Which orbitals need the T2′ condition

Example 1: BeGa⁻ at 2.35 Å (singlet), in 6-31G

BeGa⁻, with its nuclei 2.35 Å apart along z. We keep 6 electrons in 21 localized RHF/6-31G orbitals, and freeze 30 core electrons. Filled in Hartree–Fock: 1 = σ(Be–Ga), 2 = σ′(Be–Ga), 3 = πx(Be–Ga). Empty: 4 = py(Be), 5 = σ*(Be–Ga), 6 = σ*′(Be–Ga), 7 = πx*(Be–Ga), 8 = py(Ga). Outer (empty, and beyond the valence shells): 9–12 = s, px, py, pz on Be; 13–21 = s, px, py, pz, dxy, dyz, dz², dxz, dx²−y² on Ga.

H is the Hamiltonian in these orbitals, defined by its integrals rounded to doubles, and E₀ is its lowest singlet energy, in this finite basis and not the continuum. Energies are in millihartree, measured from the Hartree–Fock energy, rounded to −1937.43309 hartree. Hartree–Fock means the solution that our iterations reach, which need not be the lowest. Bounds are proved, rounding errors included, and other numbers are only computed. The bounds are rounded outwards, and the windows between them come from the printed numbers, as do percentages. A solve can stop short of its optimum, usually by under 0.1 millihartree, so two solves of the same program can differ slightly.

A lower bound L comes from a semidefinite program that writes H − L as a sum of squares, plus terms that vanish at this electron number and spin. The P, Q and G conditions supply the squares O†O in which O is a sum of terms a_p a_q (P), of terms a†_p a†_q (Q), or of terms a†_p a_q and a constant (G). The T2′ condition supplies (C + u)†(C + u) + (C + v)(C + v)†, whose three-body parts cancel. Here C is a sum of cubic terms a†_p a_q a_r, and u and v are sums of single annihilators. We use the doublet part of T2′, in which C has spin ½ and is a sum of terms E_pq a_r, where E_pq = a†_p↑ a_q↑ + a†_p↓ a_q↓. The dual program minimizes the energy over one- and two-electron density matrices that give the vanishing terms a zero mean and no allowed square a negative one. No real state need have these relaxed density matrices. A square's mean is a quadratic form in its coefficients, so each condition says that this form's matrix has no negative eigenvalue. To write it, we normal-order the terms with respect to Hartree–Fock, and count distinct products of spin-orbital operators as orthonormal.

An upper bound comes from a trial state, for which we try two or more choices of orbitals and starting point, suggested by a rough solve with T2′, and keep the most promising. Apart from the bound, we compute the state's second-order perturbation correction, from a random sample of its terms if there are too many to sum.

A selected-CI trial state of about 100,000 determinants in natural orbitals gives E₀ ≤ −106.4, and second-order perturbation theory would lower its energy by less than 0.01. P, Q and G give E₀ ≥ −141.5, so the window between the bounds is 35.1 wide.

The whole T2′ matrix has rows for 21³ = 9261 index triples pqr. It gives E₀ ≥ −111.8, a window of 5.4. To see which orbitals it needs, we now allow only the triples with at least two indices in a set A, and let u and v range over all orbitals. Each round tries adding each group of orbitals to A, and keeps the change that gains most. We stop once we have 94% of the whole matrix's gain or 70% of its triples, or when only one group is left. A group's change in occupation is the sum of |occupation − Hartree–Fock occupation| over its orbitals.
group | orbitals | change in occupation in the trial state | in the relaxed density matrices of P, Q and G
σ(Be–Ga) | 1, 5 | 0.086 | 0.159
σ′(Be–Ga) | 2, 6 | 0.386 | 0.646
πx(Be–Ga) | 3, 7 | 1.119 | 1.229
py(Be) | 4 | 0.374 | 0.348
py(Ga) | 8 | 0.622 | 0.562
outer s(Be) | 9 | 0.004 | 0.007
outer p(Be) | 10–12 | 0.010 | 0.012
outer s(Ga) | 13 | 0.008 | 0.021
outer p(Ga) | 14–16 | 0.053 | 0.066
outer d(Ga) | 17–21 | 0.001 | 0.001

Before trying a change, we find the lowest and the fifth-lowest eigenvalue of the enlarged T2′ matrix at the present relaxed density matrices, in thousandths. A negative eigenvalue is a violation, and any above −0.05 is shown as 0. We also find the excess pair energy: how much lower the relaxed density matrices put the mean of H's double excitations ij → ab, from occupied to empty orbitals, than the trial state does. It counts the excitations whose four indices would contain an allowed triple for the first time. We leave it out where it is negligible for every change, and altogether if the relaxed one-electron density matrix, with either none or all of the triples, is far from the trial state's.

Round 1, with A empty.
change | new triples | lowest eigenvalue | fifth | excess pair energy
σ(Be–Ga) | 236 | −0.7 | 0 | 7.6
σ′(Be–Ga) | 236 | −8.5 | −0.1 | 3.9
πx(Be–Ga) | 236 | −11.7 | 0 | 5.8
py(Be) | 61 | 0 | 0 | 4.0
py(Ga) | 61 | 0 | 0 | 4.0
outer s(Be) | 61 | 0 | 0 | 0.0
outer p(Be) | 513 | 0 | 0 | 0.2
outer s(Ga) | 61 | 0 | 0 | 0.2
outer p(Ga) | 513 | 0 | 0 | 0.7
outer d(Ga) | 1325 | 0 | 0 | 0.1
Gains (here and below, from the unrounded bounds), largest first: πx(Be–Ga) 0.17, σ′(Be–Ga) 0.16, outer p(Be) 0.02, outer p(Ga) 0.02, outer d(Ga) 0.02, σ(Be–Ga) 0.01, py(Be) 0.01, py(Ga) 0.01, outer s(Be) 0.01, outer s(Ga) 0.01.
We add πx(Be–Ga), which allows 2³ + 3·2²·19 = 236 triples and gives E₀ ≥ −141.4, a window of 35.0.

Round 2, with A = {3, 7}.
change | new triples | lowest eigenvalue | fifth | excess pair energy
σ(Be–Ga) | 644 | −13.2 | −5.9 | 6.6
σ′(Be–Ga) | 644 | −24.8 | −11.3 | 3.6
py(Be) | 277 | −3.9 | 0 | 3.8
py(Ga) | 277 | −9.0 | −1.4 | 3.3
outer s(Be) | 277 | −0.1 | 0 | 0.1
outer p(Be) | 1089 | −0.9 | 0 | 0.3
outer s(Ga) | 277 | −0.2 | 0 | 0.2
outer p(Ga) | 1089 | −2.3 | −0.9 | 1.3
outer d(Ga) | 2165 | −0.2 | 0 | 0.0
Gains, largest first: σ′(Be–Ga) 2.1, σ(Be–Ga) 1.2, outer p(Ga) 0.30, py(Ga) 0.28, py(Be) 0.11, outer p(Be) 0.05, outer s(Be) 0.01, outer s(Ga) 0.01, outer d(Ga) 0.01.
We add σ′(Be–Ga), which allows 4³ + 3·4²·17 = 880 triples and gives E₀ ≥ −139.3, a window of 32.9.

Round 3, with A = {2, 3, 6, 7}.
change | new triples | lowest eigenvalue | fifth | excess pair energy
σ(Be–Ga) | 956 | −41.3 | −14.2 | 8.4
py(Be) | 445 | −35.9 | −15.4 | 2.4
py(Ga) | 445 | −33.6 | −13.3 | 3.1
outer s(Be) | 445 | −1.3 | −0.7 | 0.1
outer p(Be) | 1521 | −3.0 | −1.4 | 0.2
outer s(Ga) | 445 | −3.7 | −1.5 | 0.3
outer p(Ga) | 1521 | −12.6 | −5.1 | 1.3
outer d(Ga) | 2765 | −0.8 | −0.1 | 0.1
Gains, largest first: σ(Be–Ga) 7.8, py(Be) 6.4, py(Ga) 6.1, outer p(Ga) 3.0, outer p(Be) 0.86, outer s(Ga) 0.57, outer s(Be) 0.30, outer d(Ga) 0.11.
We add σ(Be–Ga), which allows 6³ + 3·6²·15 = 1836 triples and gives E₀ ≥ −131.5, a window of 25.1.

Round 4, with A = {1–3, 5–7}.
change | new triples | lowest eigenvalue | fifth
py(Be) | 565 | −40.8 | −9.6
py(Ga) | 565 | −28.2 | −9.1
outer s(Be) | 565 | −1.5 | −0.8
outer p(Be) | 1809 | −3.2 | −1.6
outer s(Ga) | 565 | −5.1 | −2.0
outer p(Ga) | 1809 | −8.6 | −4.3
outer d(Ga) | 3125 | −0.3 | −0.1
Gains, largest first: py(Be) 11.0, py(Ga) 10.7, outer p(Ga) 5.1, outer p(Be) 2.1, outer s(Ga) 1.5, outer s(Be) 0.70, outer d(Ga) 0.35.
We add py(Be), which allows 7³ + 3·7²·14 = 2401 triples and gives E₀ ≥ −120.5, a window of 14.1.

Round 5, with A = {1–7}.
change | new triples | lowest eigenvalue | fifth
py(Ga) | 607 | −17.3 | −2.8
outer s(Be) | 607 | −2.4 | −0.4
outer p(Be) | 1899 | −2.5 | −0.8
outer s(Ga) | 607 | −3.8 | −1.3
outer p(Ga) | 1899 | −6.5 | −2.3
outer d(Ga) | 3215 | −0.3 | −0.1
Gains, largest first: py(Ga) 5.0, outer p(Ga) 3.9, outer s(Ga) 1.8, outer p(Be) 1.7, outer s(Be) 1.2, outer d(Ga) 0.36.
We add py(Ga), which allows 8³ + 3·8²·13 = 3008 triples and gives E₀ ≥ −115.5, a window of 9.1.

Round 6, with A = {1–8}.
change | new triples | lowest eigenvalue | fifth
outer s(Be) | 637 | −1.9 | −0.3
outer p(Be) | 1953 | −2.0 | −0.4
outer s(Ga) | 637 | −4.3 | −0.5
outer p(Ga) | 1953 | −4.7 | −0.8
outer d(Ga) | 3245 | −0.2 | −0.1
Gains, largest first: outer p(Ga) 2.3, outer s(Ga) 1.7, outer p(Be) 1.4, outer s(Be) 1.0, outer d(Ga) 0.28.
We add outer p(Ga), which allows 11³ + 3·11²·10 = 4961 triples and gives E₀ ≥ −113.2, a window of 6.8.

So 54% of the triples gain 28.3 of the possible 29.7, or 95%.

Example 2: selenoformaldehyde with its C–H3 and C–H4 bonds stretched to 1.85 Å, in 6-31G

The definitions and methods carry over from above, with every symbol now referring to this example.

Selenoformaldehyde (CH₂Se, SMILES C=[Se]), with its C–H3 and C–H4 bonds stretched from 1.08 to 1.85 Å. Its nuclei are fixed at these points, in Å:
C 0 0 1.361
Se 0 0 −0.378
H3 0 −1.569 2.341
H4 0 1.569 2.341
We keep 12 electrons in 25 localized RHF/6-31G orbitals, and freeze 30 core electrons. Filled in Hartree–Fock: 1 = σ(C–Se), 2 = πx(C–Se), 3 = σ(H3–C–H4), 4 = σ′(H3–C–H4), 5 = s(Se), 6 = py(Se). Empty: 7 = σ*(C–Se), 8 = πx*(C–Se), 9 = σ*(C–H3), 10 = σ*(C–H4). Outer (empty, and beyond the valence shells): 11–14 = s, px, py, pz on C; 15–23 = s, px, py, pz, dxy, dyz, dz², dxz, dx²−y² on Se; 24 = s on H3; 25 = s on H4.

Energies are in millihartree, measured from the Hartree–Fock energy, rounded to −2438.18940 hartree.

A selected-CI trial state of about 2 million determinants in natural orbitals gives E₀ ≤ −245.2, and second-order perturbation theory would lower its energy by 0.27. P, Q and G give E₀ ≥ −311.2, so the window between the bounds is 66.0 wide.

The whole T2′ matrix has rows for 25³ = 15625 index triples pqr. It gives E₀ ≥ −249.6, a window of 4.4. To see which orbitals it needs, we now allow only the triples with all three indices in a set A, and let u and v range over all orbitals. Each round tries adding each group of orbitals to A, and also loosening the rule so that a triple needs one index fewer in A, and keeps the change that gains most per new triple. Where two tries are the same up to symmetry, we may solve just one.
group | orbitals | change in occupation in the trial state | in the relaxed density matrices of P, Q and G
σ(C–Se) | 1, 7 | 0.114 | 0.146
πx(C–Se) | 2, 8 | 0.258 | 0.348
σ(H3–C–H4) | 3, 4 | 0.317 | 0.376
filled(Se) | 5, 6 | 0.085 | 0.192
σ(C–H3) | 9 | 0.184 | 0.218
σ(C–H4) | 10 | 0.184 | 0.218
outer s | 11, 15, 24, 25 | 0.016 | 0.028
outer p | 12–14, 16–18 | 0.032 | 0.058
outer d | 19–23 | 0.002 | 0.002

We start with πx(C–Se) and σ(H3–C–H4), where the trial state changes the occupations most. That allows 4³ = 64 triples and gives E₀ ≥ −311.1, a window of 65.9.

Round 1, with A = {2–4, 8}.
change | new triples | lowest eigenvalue | fifth | excess pair energy
σ(C–Se) | 152 | −6.7 | −5.7 | 12.3
filled(Se) | 152 | −11.6 | −8.5 | 6.6
σ(C–H3) | 61 | −15.1 | −10.2 | 8.3
σ(C–H4) | 61 | −15.1 | −10.2 | 8.3
outer s | 448 | −2.2 | 0 | 2.4
outer p | 936 | −3.6 | −0.3 | 6.3
outer d | 665 | −0.2 | 0 | 0.2
looser rule | 1008 | −32.5 | −23.3 | 24.8
Gains (here and below, from the unrounded bounds), largest first: looser rule 6.7, σ(C–H3) 0.87, σ(C–H4) 0.87, σ(C–Se) 0.81, filled(Se) 0.41, outer p 0.15, outer s 0.06, outer d 0.02.
We add σ(C–H3), which allows 5³ = 125 triples and gives E₀ ≥ −310.2, a window of 65.0.

Round 2, with A = {2–4, 8, 9}.
change | new triples | lowest eigenvalue | fifth | excess pair energy
σ(C–Se) | 218 | −18.2 | −9.7 | 14.4
filled(Se) | 218 | −17.6 | −14.2 | 6.3
σ(C–H4) | 91 | −20.0 | −10.4 | 10.4
outer s | 604 | −3.1 | −0.9 | 2.8
outer p | 1206 | −5.5 | −2.4 | 6.2
outer d | 875 | −0.1 | 0 | 0.2
looser rule | 1500 | −36.8 | −25.9 | 21.1
Gains, largest first: looser rule 12.6, σ(C–Se) 3.4, σ(C–H4) 2.1, filled(Se) 1.8, outer p 0.94, outer s 0.39, outer d 0.02.
We add σ(C–H4), which allows 6³ = 216 triples and gives E₀ ≥ −308.1, a window of 62.9.

Round 3, with A = {2–4, 8–10}.
change | new triples | lowest eigenvalue | fifth | excess pair energy
σ(C–Se) | 296 | −26.5 | −17.3 | 12.2
filled(Se) | 296 | −22.9 | −16.8 | 4.8
outer s | 784 | −4.1 | −1.8 | 3.2
outer p | 1512 | −7.0 | −3.8 | 6.4
outer d | 1115 | −0.2 | −0.1 | 0.2
looser rule | 2052 | −40.8 | −25.4 | 13.8
Gains, largest first: looser rule 19.2, σ(C–Se) 9.1, filled(Se) 4.1, outer p 2.5, outer s 0.93, outer d 0.05.
We add σ(C–Se), which allows 8³ = 512 triples and gives E₀ ≥ −299.0, a window of 53.8.

Round 4, with A = {1–4, 7–10}.
change | new triples | lowest eigenvalue | fifth | excess pair energy
filled(Se) | 488 | −29.5 | −20.8 | 9.8
outer s | 1216 | −6.8 | −3.7 | 5.0
outer p | 2232 | −11.4 | −7.3 | 10.0
outer d | 1685 | −0.3 | −0.2 | 0.7
looser rule | 3264 | −30.7 | −22.8 | 15.0
Gains, largest first: looser rule 25.9, filled(Se) 13.2, outer p 10.6, outer s 3.9, outer d 0.23.
We add filled(Se), which allows 10³ = 1000 triples and gives E₀ ≥ −285.8, a window of 40.6.

Round 5, with A = {1–10}.
change | new triples | lowest eigenvalue | fifth | excess pair energy
outer s | 1744 | −5.9 | −3.7 | 7.1
outer p | 3096 | −10.4 | −7.5 | 11.1
outer d | 2375 | −0.4 | −0.3 | 1.6
looser rule | 4500 | −13.2 | −9.1 | 14.1
Gains, largest first: looser rule 28.3, outer p 16.8, outer s 7.3, outer d 0.78.
We loosen the rule to at least two indices in A, which allows 10³ + 3·10²·15 = 5500 triples and gives E₀ ≥ −257.5, a window of 12.3.

Round 6, with A = {1–10}.
change | new triples | lowest eigenvalue | fifth
outer s | 3712 | −2.9 | −1.5
outer p | 5508 | −3.4 | −2.1
outer d | 4625 | −0.3 | −0.2
looser rule | 6750 | −3.7 | −2.2
Gains, largest first: looser rule 7.7, outer p 6.4, outer s 4.7, outer d 1.0.
We add outer s, which allows 14³ + 3·14²·11 = 9212 triples and gives E₀ ≥ −252.9, a window of 7.7.

So 59% of the triples gain 58.3 of the possible 61.6, or 95%.

Example 3: the singlet GaH₃Si (SMILES [SiH3][Ga]), in 3-21G

The definitions and methods carry over from above, with every symbol now referring to this example.

The singlet GaH₃Si (SMILES [SiH3][Ga]). Its nuclei are fixed at these points, in Å:
Si 0 1.641 0
Ga 0 −0.967 0
H3 0.66 2.335 1.143
H4 −1.32 2.335 0
H5 0.66 2.335 −1.143
We keep 10 electrons in 22 localized RHF/3-21G orbitals, and freeze 38 core electrons. Filled in Hartree–Fock: 1 = σ(Si–Ga), 2 = σ(Si–H3), 3 = σ(Si–H4), 4 = σ(Si–H5), 5 = s(Ga). Empty: 6 = σ*(Si–Ga), 7 = σ*(Si–H3), 8 = σ*(Si–H4), 9 = σ*(Si–H5), 10 = px(Ga), 11 = pz(Ga). Outer (empty, and beyond the valence shells): 12–15 = s, px, py, pz on Si; 16–19 = s, px, py, pz on Ga; 20 = s on H3; 21 = s on H4; 22 = s on H5.

Energies are in millihartree, measured from the Hartree–Fock energy, rounded to −2202.92523 hartree.

A selected-CI trial state of about 1 million determinants in localized orbitals gives E₀ ≤ −118.1, and second-order perturbation theory would lower its energy by 0.12. P, Q and G give E₀ ≥ −151.2, so the window between the bounds is 33.1 wide.

The whole T2′ matrix has rows for 22³ = 10648 index triples pqr. It gives E₀ ≥ −119.3, a window of 1.2. To see which orbitals it needs, we now allow only the triples with all three indices in a set A, and let u and v range over all orbitals. Each round tries adding each group of orbitals to A, and keeps the change that gains most.
group | orbitals | change in occupation in the trial state | in the relaxed density matrices of P, Q and G
σ(Si–Ga) | 1, 6 | 0.076 | 0.131
Si–H bonds | 2–4, 7–9 | 0.198 | 0.283
s(Ga) | 5 | 0.097 | 0.127
px(Ga) | 10 | 0.041 | 0.061
pz(Ga) | 11 | 0.041 | 0.061
outer(Si) | 12–15 | 0.017 | 0.027
outer(Ga) | 16–19 | 0.013 | 0.019
outer(H) | 20–22 | 0.007 | 0.009

We start with Si–H bonds and s(Ga), where the trial state changes the occupations most. That allows 7³ = 343 triples and gives E₀ ≥ −149.1, a window of 31.0.

Round 1, with A = {2–5, 7–9}.
change | new triples | lowest eigenvalue | fifth | excess pair energy
σ(Si–Ga) | 386 | −15.5 | −11.1 | 10.3
px(Ga) | 169 | −3.2 | −1.8 | 1.5
pz(Ga) | 169 | −3.3 | −1.8 | 1.5
outer(Si) | 988 | −4.0 | −2.7 | 3.1
outer(Ga) | 988 | −1.0 | −0.6 | 0.6
outer(H) | 657 | −1.4 | −0.8 | 1.4
Gains (here and below, from the unrounded bounds), largest first: σ(Si–Ga) 7.7, outer(Si) 2.6, outer(H) 0.63, px(Ga) 0.39, pz(Ga) 0.39, outer(Ga) 0.23.
We add σ(Si–Ga), which allows 9³ = 729 triples and gives E₀ ≥ −141.4, a window of 23.3.

Round 2, with A = {1–9}.
change | new triples | lowest eigenvalue | fifth | excess pair energy
px(Ga) | 271 | −6.9 | −4.4 | 1.1
pz(Ga) | 271 | −6.7 | −4.3 | 1.1
outer(Si) | 1468 | −6.9 | −3.9 | 3.9
outer(Ga) | 1468 | −3.7 | −1.4 | 0.9
outer(H) | 999 | −2.1 | −1.1 | 1.4
Gains, largest first: outer(Si) 7.2, outer(H) 1.9, outer(Ga) 1.8, px(Ga) 1.7, pz(Ga) 1.7.
We add outer(Si), which allows 13³ = 2197 triples and gives E₀ ≥ −134.2, a window of 16.1.

Round 3, with A = {1–9, 12–15}.
change | new triples | lowest eigenvalue | fifth | excess pair energy
px(Ga) | 547 | −7.3 | −4.2 | 1.1
pz(Ga) | 547 | −7.2 | −4.2 | 1.1
outer(Ga) | 2716 | −4.1 | −2.0 | 0.8
outer(H) | 1899 | −3.0 | −1.3 | 1.2
Gains, largest first: outer(H) 3.6, outer(Ga) 2.8, px(Ga) 2.4, pz(Ga) 2.4.
We add outer(H), which allows 16³ = 4096 triples and gives E₀ ≥ −130.5, a window of 12.4.

Round 4, with A = {1–9, 12–15, 20–22}.
change | new triples | lowest eigenvalue | fifth | excess pair energy
px(Ga) | 817 | −6.9 | −4.0 | 1.1
pz(Ga) | 817 | −6.8 | −3.9 | 1.1
outer(Ga) | 3904 | −4.1 | −2.4 | 0.9
Gains, largest first: outer(Ga) 3.5, px(Ga) 2.7, pz(Ga) 2.7.
We add outer(Ga), which allows 20³ = 8000 triples and gives E₀ ≥ −127.0, a window of 8.9.

So 75% of the triples gain 24.2 of the possible 31.9, or 76%.

Example 4: selenoformaldehyde with its C–Se bond stretched to 2.05 Å, in 3-21G

The definitions and methods carry over from above, with every symbol now referring to this example.

Selenoformaldehyde (CH₂Se, SMILES C=[Se]), with its C–Se bond stretched from 1.74 to 2.05 Å. Its nuclei are fixed at these points, in Å:
C 0 0 1.632
Se 0 0 −0.418
H3 0 −0.917 2.205
H4 0 0.917 2.205
We keep 12 electrons in 20 localized RHF/3-21G orbitals, and freeze 30 core electrons. Filled in Hartree–Fock: 1 = σ(C–Se), 2 = πx(C–Se), 3 = σ(C–H3), 4 = σ(C–H4), 5 = s(Se), 6 = py(Se). Empty: 7 = σ*(C–Se), 8 = πx*(C–Se), 9 = σ*(C–H3), 10 = σ*(C–H4). Outer (empty, and beyond the valence shells): 11–14 = s, px, py, pz on C; 15–18 = s, px, py, pz on Se; 19 = s on H3; 20 = s on H4.

Energies are in millihartree, measured from the Hartree–Fock energy, rounded to −2427.21225 hartree.

A selected-CI trial state of about 2 million determinants in natural orbitals gives E₀ ≤ −190.3, and second-order perturbation theory would lower its energy by 0.05. P, Q and G give E₀ ≥ −237.5, so the window between the bounds is 47.2 wide.

The whole T2′ matrix has rows for 20³ = 8000 index triples pqr. It gives E₀ ≥ −192.2, a window of 1.9. To see which orbitals it needs, we now allow only the triples with at least two indices in a set A, and let u and v range over all orbitals. Each round tries adding each group of orbitals to A, and also loosening the rule so that a triple needs one index fewer in A, and keeps the change that gains most per new triple. Where two tries are the same up to symmetry, we may solve just one.
group | orbitals | change in occupation in the trial state | in the relaxed density matrices of P, Q and G
σ(C–Se) | 1, 7 | 0.144 | 0.170
πx(C–Se) | 2, 8 | 0.492 | 0.546
σ(C–H3) | 3, 9 | 0.053 | 0.074
σ(C–H4) | 4, 10 | 0.053 | 0.074
s(Se) | 5 | 0.017 | 0.025
py(Se) | 6 | 0.013 | 0.048
outer s(C) | 11 | 0.002 | 0.003
outer p(C) | 12–14 | 0.014 | 0.020
outer s(Se) | 15 | 0.006 | 0.011
outer p(Se) | 16–18 | 0.016 | 0.025
outer(H) | 19, 20 | 0.006 | 0.008

We start with πx(C–Se), where the trial state changes the occupations most. That allows 2³ + 3·2²·18 = 224 triples and gives E₀ ≥ −237.2, a window of 46.9.

Round 1, with A = {2, 8}.
change | new triples | lowest eigenvalue | fifth | excess pair energy
σ(C–Se) | 608 | −9.7 | −7.5 | 9.2
σ(C–H3) | 608 | −9.2 | −6.5 | 7.1
σ(C–H4) | 608 | −9.2 | −6.5 | 7.1
s(Se) | 262 | −4.0 | −2.2 | 4.5
py(Se) | 262 | −9.3 | −3.2 | 2.0
outer s(C) | 262 | −0.9 | −0.1 | 0.7
outer p(C) | 1026 | −3.8 | −1.7 | 3.5
outer s(Se) | 262 | −1.3 | −0.8 | 1.3
outer p(Se) | 1026 | −4.3 | −1.9 | 4.6
outer(H) | 608 | −1.5 | −0.6 | 1.0
looser rule | 1944 | −20.3 | −12.0 | 4.7
Gains (here and below, from the unrounded bounds), largest first: looser rule 12.9, σ(C–H3) 4.0, σ(C–H4) 4.0, σ(C–Se) 3.0, outer p(Se) 1.4, outer p(C) 1.3, s(Se) 0.86, py(Se) 0.72, outer(H) 0.25, outer s(Se) 0.14, outer s(C) 0.08.
We loosen the rule to at least one index in A, which allows 20³ − 18³ = 2168 triples and gives E₀ ≥ −224.4, a window of 34.1.

Round 2, with A = {2, 8}.
change | new triples | lowest eigenvalue | fifth | excess pair energy
σ(C–Se) | 1736 | −13.4 | −7.0 | 13.7
σ(C–H3) | 1736 | −12.2 | −6.8 | 9.6
σ(C–H4) | 1736 | −12.2 | −6.8 | 9.6
s(Se) | 919 | −6.8 | −2.9 | 5.8
py(Se) | 919 | −5.0 | −2.2 | 5.2
outer s(C) | 919 | −0.7 | −0.5 | 0.9
outer p(C) | 2457 | −2.9 | −2.0 | 6.5
outer s(Se) | 919 | −2.4 | −1.7 | 2.4
outer p(Se) | 2457 | −5.0 | −2.7 | 5.4
outer(H) | 1736 | −1.7 | −1.1 | 0.9
Gains, largest first: σ(C–Se) 12.1, σ(C–H3) 9.2, σ(C–H4) 9.2, outer p(Se) 4.8, outer p(C) 4.6, s(Se) 4.3, py(Se) 2.6, outer(H) 1.9, outer s(Se) 1.6, outer s(C) 0.76.
We add σ(C–Se), which allows 20³ − 16³ = 3904 triples and gives E₀ ≥ −212.3, a window of 22.0.

Round 3, with A = {1, 2, 7, 8}.
change | new triples | lowest eigenvalue | fifth | excess pair energy
σ(C–H3) | 1352 | −9.1 | −4.3 | 4.4
σ(C–H4) | 1352 | −9.1 | −4.3 | 4.4
s(Se) | 721 | −5.3 | −1.6 | 2.8
py(Se) | 721 | −3.7 | −1.9 | 2.3
outer s(C) | 721 | −0.7 | −0.5 | 0.7
outer p(C) | 1899 | −2.3 | −1.6 | 3.1
outer s(Se) | 721 | −2.4 | −1.0 | 1.5
outer p(Se) | 1899 | −4.2 | −1.5 | 3.0
outer(H) | 1352 | −1.5 | −1.1 | 0.6
Gains, largest first: σ(C–H3) 9.2, σ(C–H4) 9.2, outer p(Se) 4.8, outer p(C) 4.7, py(Se) 4.4, s(Se) 4.3, outer(H) 2.7, outer s(Se) 2.4, outer s(C) 1.3.
We add σ(C–H3), which allows 20³ − 14³ = 5256 triples and gives E₀ ≥ −203.1, a window of 12.8.

Round 4, with A = {1–3, 7–9}.
change | new triples | lowest eigenvalue | fifth | excess pair energy
σ(C–H4) | 1016 | −6.5 | −2.2 | 2.3
s(Se) | 547 | −4.6 | −1.4 | 2.5
py(Se) | 547 | −3.1 | −1.4 | 1.9
outer s(C) | 547 | −0.5 | −0.3 | 0.4
outer p(C) | 1413 | −1.6 | −0.8 | 1.4
outer s(Se) | 547 | −2.1 | −1.0 | 1.3
outer p(Se) | 1413 | −3.5 | −1.4 | 2.6
outer(H) | 1016 | −1.0 | −0.5 | 0.3
Gains, largest first: σ(C–H4) 5.6, outer p(Se) 4.3, py(Se) 3.8, s(Se) 3.7, outer p(C) 2.6, outer s(Se) 2.1, outer(H) 1.4, outer s(C) 0.77.
We add py(Se), which allows 20³ − 13³ = 5803 triples and gives E₀ ≥ −199.3, a window of 9.0.

So 73% of the triples gain 38.2 of the possible 45.3, or 84%.